Ground-state energy in 4 dimensions of matter with the Yukawa repulsion exp(−8r)/r

Identical classical particles lie in 4 dimensions at mean density 1, with the pair energy v(r) = exp(−8r)/r. Bound e₀, the infimum of the energy per particle e over all periodic configurations, with any cell and any number of particles in it.

Bounds are rounded outwards (lower ones down, upper ones up). Gaps come from the printed bounds, and shares of the slack are rounded so that they add up.

The potential is a mixture of Gaussians, v = ∫ exp(−τr²) dμ with dμ = exp(−16/τ) dτ/√(πτ). Each is positive and has a positive transform, so it contributes at least the larger of 0 and [(π/τ)² − 1]/2. So split v at τ = π into the narrow part s and the wide part w, with ŵ(k) = ∫₀^π (π/τ)² exp(−π²k²/τ) dμ. Poisson summation gives
e = b + ½ Σ n s(r) + ½ Σ m ŵ(k),
where n is the mean number of partners at distance r, m ≥ 0 is the Bragg intensity at |k| > 0 (1 for each reciprocal vector of a lattice), and transforms use exp(−2πik·x). Both sums are nonnegative, as in Onsager's argument, so e₀ ≥ b = [ŵ(0) − w(0)]/2 ≈ (0.00131467 − 0.00095827)/2, which rounds down to 0.00017820.

Crystals, with both sums taken over all shells and their tails bounded:
crystal | first two r (n) | ½ Σ n s | first two k (m) | ½ Σ m ŵ | e, at most
D₄ | 1.189 (24), 1.682 (24) | 0.0004826 | 1.189 (24), 1.682 (24) | 0.0000962 | 0.0007570
A₄ | 1.156 (20), 1.636 (30) | 0.00056515 | 1.094 (10), 1.34 (20) | 0.00010693 | 0.0008503
A₄* | 1.094 (10), 1.34 (20) | 0.00061334 | 1.156 (20), 1.636 (30) | 0.00010557 | 0.0008972
ℤ⁴ | 1 (8), 1.414 (24) | 0.00112752 | 1 (8), 1.414 (24) | 0.00014949 | 0.0014553

The sums can't both be small. For any radial Schwartz function g, Σ n g(r) − Σ m ĝ(k) = ĝ(0) − g(0), so g ≤ s and ĝ ≥ −ŵ give Cohn and Kumar's bound e₀ ≥ b + [ĝ(0) − g(0)]/2. One shell, the same in r and k, satisfies this identity for every cubic in x = πr² times e⁻ˣ if x² − 6x + 6 = 0 and n = m = eˣ/(x − 1). The larger root is x = 4.732, so r = 1.2273 and n = 30.42. A cubic can thus gain at most (30.42/2)(2.695×10⁻⁵ + 5.772×10⁻⁶), which rounds up to 0.000498. With x = πr² and y = πk², the transform takes x, x², x³ times e⁻ˣ to 2 − y, 6 − 6y + y², 24 − 36y + 12y² − y³ times e⁻ʸ. So
g = (0.00135 + 0.000339x + 0.000314x² − (6.54×10⁻⁵)x³) e⁻ˣ has
ĝ = (0.0023424 + 0.0001314y − 0.0004708y² + (6.54×10⁻⁵)y³) e⁻ʸ.
Interval arithmetic proves both inequalities for this pair, which gains 0.0004962: e₀ ≥ 0.000674.

Optimized polynomials, verified in the same way. Gaps are relative to the upper bound. The shells (uncertified) are the first with a weight over 0.001 in the relaxed optimum, the cheapest n, m ≥ 0 that obey Poisson's formula to that degree. No configuration need have them.
degree | r (n) | k (m) | lower bound | gap | seconds
3 | 1.227 (30.4) | 1.227 (30.4) | 0.0006759 | 11% | 0.07
7 | 1.207 (26.9), 1.938 (101) | 1.207 (26.9), 1.938 (101) | 0.0007210 | 4.8% | 0.1
11 | 1.204 (26.5), 1.904 (83.1) | 1.204 (26.5), 1.904 (83.1) | 0.0007254 | 4.2% | 0.2
19 | 1.204 (26.4), 1.891 (76.1) | 1.204 (26.4), 1.891 (76.1) | 0.0007267 | 4.0% | 0.2
31 | 1.204 (26.4), 1.89 (75.7) | 1.204 (26.4), 1.89 (75.7) | 0.0007268 | 4.0% | 0.3
So 0.0007268 ≤ e₀ ≤ 0.0007570.

On the D₄ crystal, the slack n (s − g)/2 or m (ŵ + ĝ)/2 of the last g is shared as 6.3% at r = 1.189, 41.3% at r = 1.682, 6.8% at r = 2.06, 3.5% at k = 1.189, 35.0% at k = 1.682, 6.3% at k = 2.06 and 0.8% farther out.

With the g of degree 31, Σ n (s − g) is at most twice the gap of 3.02×10⁻⁵ in any configuration at least as good as the best crystal here. For r ≤ 0.95, s − g ≥ 0.00022, so a particle averages at most 0.28 partners there, where an ideal gas has 4.0.